Confining the equilibrium size of ¹A₁ in two electrons on four charges 3/4 (regular tetrahedron)

Two electrons move in the continuum around fixed point charges: X(1), X(2), X(3) and X(4) form a regular tetrahedron of edge R. In atomic units Ĥ = h₁ + h₂ + 1/r₁₂ + C/R, with h = −∇²/2 − (3/4)/r_X(1) − (3/4)/r_X(2) − (3/4)/r_X(3) − (3/4)/r_X(4). Here C/R is the centres' exact repulsion, so C is 6·(9/16)/1 = 3.375. The point group is Td, with X(1) at (0.35, 0.35, 0.35)R, X(2) at (−0.35, −0.35, 0.35)R, X(3) at (0.35, −0.35, −0.35)R and X(4) at (−0.35, 0.35, −0.35)R. E(R) is the lowest level in ¹A₁ (totally symmetric). Where is its minimum, with the shape held fixed?

Bounds are rounded outwards (lower ones down, upper ones up), and each chord's constant term comes from its rounded slope. Gaps and percentages come from the printed numbers, and the gaps are rounded up.

At each size, h is replaced by certified lower bounds on its levels, and 1/r₁₂ by the smaller (Q r₁₂ Q)⁻¹ on a set Q of orbital pairs. That is Bazley's lower bound on E, and it also gives a ρ below the next level. A normalized ψ of K correlated Gaussians gives the upper bound λ, with residual r = (Ĥ − λ)ψ. For a shift c that makes Ĥ + c positive, (Ĥ − E)(Ĥ − ρ)/(Ĥ + c) ≥ 0. This weighted form of Temple's inequality puts E within the gap μ(ρ + c)/(ρ − λ) of λ, for a certified μ ≥ ⟨r|(Ĥ + c)⁻¹|r⟩, rounded up far enough to cover the rounding of λ. An uncertified scan with a small basis locates the well and guides the choice of sizes. At R = 1.95, where ρ = −0.311 and c = 2.97:

K | λ | weighted gap
8 | −0.93649 | 0.00121·2.659/0.62549 ≤ 0.00515
16 | −0.936911 | 0.000133·2.659/0.625911 ≤ 0.000566
32 | −0.9369579 | 1.44×10⁻⁵·2.659/0.6259579 ≤ 0.0000612
64 | −0.93696265 | 1.04×10⁻⁶·2.659/0.62596265 ≤ 0.00000442

The well's lowest upper bound is U = −0.93696265, at R = 1.95. Other sizes, each with its own c, can do with fewer Gaussians where they lie well above that:

R | Bazley | ρ | K | λ | weighted gap | best lower bound L | seconds
1.1 | −0.7211 | 0.359 | 8 | −0.68288 | 0.00164·3.991/1.04188 ≤ 0.00629 | −0.68917 | 7.7
1.73 | −0.9499 | −0.232 | 16 | −0.928505 | 0.000185·2.918/0.696505 ≤ 0.000776 | −0.929281 | 9.4
1.91 | −0.9543 | −0.296 | 64 | −0.93667824 | 1.05×10⁻⁶·2.637/0.64067824 ≤ 0.00000433 | −0.93668257 | 45
1.945 | −0.9639 | −0.309 | 64 | −0.93695191 | 8.97×10⁻⁷·2.656/0.62795191 ≤ 0.00000380 | −0.93695571 | 55
1.95 | −0.9637 | −0.311 | 64 | −0.93696265 | 1.04×10⁻⁶·2.659/0.62596265 ≤ 0.00000442 | −0.93696707 | 57
1.965 | −0.9633 | −0.316 | 64 | −0.93695459 | 9.82×10⁻⁷·2.667/0.62095459 ≤ 0.00000422 | −0.93695881 | 47
1.992 | −0.9530 | −0.324 | 64 | −0.93679335 | 9.59×10⁻⁷·2.462/0.61279335 ≤ 0.00000386 | −0.93679721 | 46
2.15 | −0.9470 | −0.359 | 32 | −0.9326556 | 1.46×10⁻⁵·2.332/0.5736556 ≤ 0.0000594 | −0.9327150 | 20
3 | −0.8758 | −0.455 | 8 | −0.86777 | 0.00144·1.65/0.41277 ≤ 0.00576 | −0.87353 | 9.4
6.5 | −0.6476 | −0.451 | 8 | −0.64590 | 0.00121·1.6/0.19490 ≤ 0.00994 | −0.6476 | 7.8
14 | −0.5735 | −0.432 | 8 | −0.57231 | 0.000455·1.897/0.14031 ≤ 0.00616 | −0.5735 | 12

Scaling lengths by R turns R²Ĥ into a kinetic energy plus R times a fixed potential, so R²E is concave and lies above its chords. Between sizes a and b, R²(E − U) is therefore at least its own chord less |U|(R − a)(b − R). Give each size with L > U the reach w = R√((L − U)/|U|), rounded down. By Cauchy–Schwarz, E stays above U between two sizes whose reaches add up to more than the step between them:

R | L − U | w | w + next w, against the step
1.1 | 0.24779265 | 0.565 | 0.721 > 0.63
1.73 | 0.00768165 | 0.156 | 0.189 > 0.18
1.91 | 0.00028008 | 0.033 | 0.03829 > 0.035
1.945 | 0.00000694 | 0.00529 | —
1.95 | −0.00000442 | no reach | —
1.965 | 0.00000384 | 0.00397 | 0.03037 > 0.027
1.992 | 0.00016544 | 0.0264 | 0.1704 > 0.158
2.15 | 0.00424765 | 0.144 | 0.924 > 0.85
3 | 0.06343265 | 0.78 | 4.39 > 3.5
6.5 | 0.28936265 | 3.61 | 12.32 > 7.5
14 | 0.36346265 | 8.71 | —

For small R, uniting the centres and dropping the electrons' repulsion (1s², charge 3) gives E ≥ −9 + 3.375/R, which is at least −0.57 up to R = 0.4. Its reach there is 0.25, and 0.815 > 0.7 joins it to R = 1.1. For large R, the lowest level of h is above −0.4432 at R = 14 and never falls on stretching (Lieb and Simon), so from there on E ≥ −0.8864 > U. Over all R, then, E is lowest between R = 1.945 and 1.965 (±0.51%). The chords there, rounded down to R²E ≥ 3.57044218 − 3.65808178R and 3.58607740 − 3.66609984R, keep E above −0.9369671 and −0.9369770, so that minimum is in [−0.9369770, −0.93696265]. The minimum is between 0.37446265 and 0.3744770 below separated centres with one 1s electron on a charge 3/4 and one 1s electron on another charge 3/4 (−9/32 − 9/32 = −0.5625), a depth known to ±0.0019%. Other ways of breaking up, or of changing shape, may lie lower. Bazley's bounds alone first exceed U at R = 1.1 and 3, going outwards.